Frustrating spins 1/2 and 3/2 on a polyhedron of 4 triangles and 4 quadrilaterals

Sites 1, 3, 4, 7 have spin s = 1/2; sites 2, 5, 6, 8 have spin s = 3/2. H = Σ J Sᵢ·Sⱼ over 14 bonds:
J = 2 on 1–4, 3–4
J = 1 on 1–2, 2–3, 3–6, 5–8, 6–8, 7–8
J = x on 1–8, 2–7, 4–5, 4–6, 5–6, 6–7
As x rises from 0, bound the first point x* at which the ground state's total spin changes.

Bounds are rounded outwards (lower ones down, upper ones up), and the intercepts and slopes of the states' lines are rounded up. Percentages come from the printed bounds.

Write H = A + xB. For x ≤ 0, Lieb–Mattis applies to the sublattices {1,3,8} and {2,4,5,6,7}, of spins 2×1/2 + 3/2 = 5/2 and 3×3/2 + 2×1/2 = 11/2, so S = 3. Let E be the lowest energy with S = 3, and F that of the other 8 sectors. Certified diagonalization (<0.1 s) gives, at x = 0:
S | multiplets | energy ≥ | slope ⟨B⟩ ≤
0 | 46 | −9.480 | −0.631
1 | 120 | −10.413 | 1.427
2 | 152 | −10.792 | 2.923
3 | 140 | −11.171 | 4.936
4 | 100 | −8.464 | 5.274
5 | 56 | −5.413 | 5.069
6 | 24 | −1.497 | 5.466
The 2 sectors left out have energy ≥ 3.206.

Split B into solvable pieces, with S(…) summing spins:
  0.5 S(4,5,6)² ≥ 0.5×(1/2)×(3/2) = 0.375
  S₇·S(2,6) ≥ −(1/2)×(3 + 1) = −2
  S₁·S₈ ≥ −(1/2)×(3/2 + 1) = −1.25
Subtract the squares' s(s+1) terms, 0.5×0.75 + 1×3.75 = 4.125. So B ≥ 0.375 − 2 − 1.25 − 4.125 = −7. By Weyl, F ≥ −10.792 − 7x while E's state at x = 0 gives E ≤ −11.17 + 4.936x, so x* ≥ 0.378/11.936 ≥ 0.0316.

E and F are concave, so they lie above their chords and below their states' lines ⟨A⟩ + x⟨B⟩. The spin holds while one of E's lines is under F's chords, and has changed once one of F's lines is under E's chords. A coarse scan first finds the spin changed at x = 0.5, so start there.
x = 0.5: E ≥ −9.167 with line −10.468 + 2.605x, and F ≥ −10.505 (S = 1) with line −9.35 − 2.308x.
  −11.17 + 4.936x minus F's chord is −0.378 at 0 and 1.803 at 0.5, so x* ≥ 0.5×0.378/2.181 ≥ 0.086.
  −9.35 − 2.308x minus E's chord is 1.821 at 0 and −1.337 at 0.5, so x* ≤ 0.5×1.821/3.158 ≤ 0.29.
x = 0.2: E ≥ −10.238 with line −11.105 + 4.341x, and F ≥ −10.324 (S = 2) with line −10.671 + 1.739x.
  −11.105 + 4.341x minus F's chord is −0.313 at 0 and 0.0872 at 0.2, so x* ≥ 0.2×0.313/0.4002 ≥ 0.156.
  −10.671 + 1.739x minus E's chord is 0.5 at 0 and −0.0852 at 0.2, so x* ≤ 0.2×0.5/0.5852 ≤ 0.171.
x = 0.16: E ≥ −10.4139 with line −11.1319 + 4.4882x, and F ≥ −10.3981 (S = 2) with line −10.7152 + 1.9822x.
  [0, 0.16] is safe: at worst, at 0.16, −10.413 < −10.399.
  −11.1319 + 4.4882x minus F's chord is −0.015688 at 0.16 and 0.08974 at 0.2, so x* ≥ 0.16 + 0.04×0.015688/0.105428 ≥ 0.1659.
  −10.7152 + 1.9822x minus E's chord is 0.015852 at 0.16 and −0.08076 at 0.2, so x* ≤ 0.16 + 0.04×0.015852/0.096612 ≤ 0.1666.
x = 0.167: E ≥ −10.3826 with line −11.1278 + 4.4635x, and F ≥ −10.3844 (S = 2) with line −10.7082 + 1.9397x.
  −11.1278 + 4.4635x minus F's chord is −0.01554 at 0.16 and 0.0020045 at 0.167, so x* ≥ 0.16 + 0.007×0.01554/0.0175445 ≥ 0.1662.
  −10.7082 + 1.9397x minus E's chord is 0.016052 at 0.16 and −0.0016701 at 0.167, so x* ≤ 0.16 + 0.007×0.016052/0.0177221 ≤ 0.1664.

So 0.1662 ≤ x* ≤ 0.1664. The width is 0.12% of the lower end, and Weyl's bound reached 19% of that end. To first order in x, S = 2 would cross at (−10.792 + 11.171)/(4.936 − 2.923) ≈ 0.188. Classical spins start to cant near 0.121. Further diagonalization finds a ground state with S = 2 at x = 0.167; S = 1 at x = 0.5, 1, 1.5, 2 and 3; S = 2 at x = 5 and 10.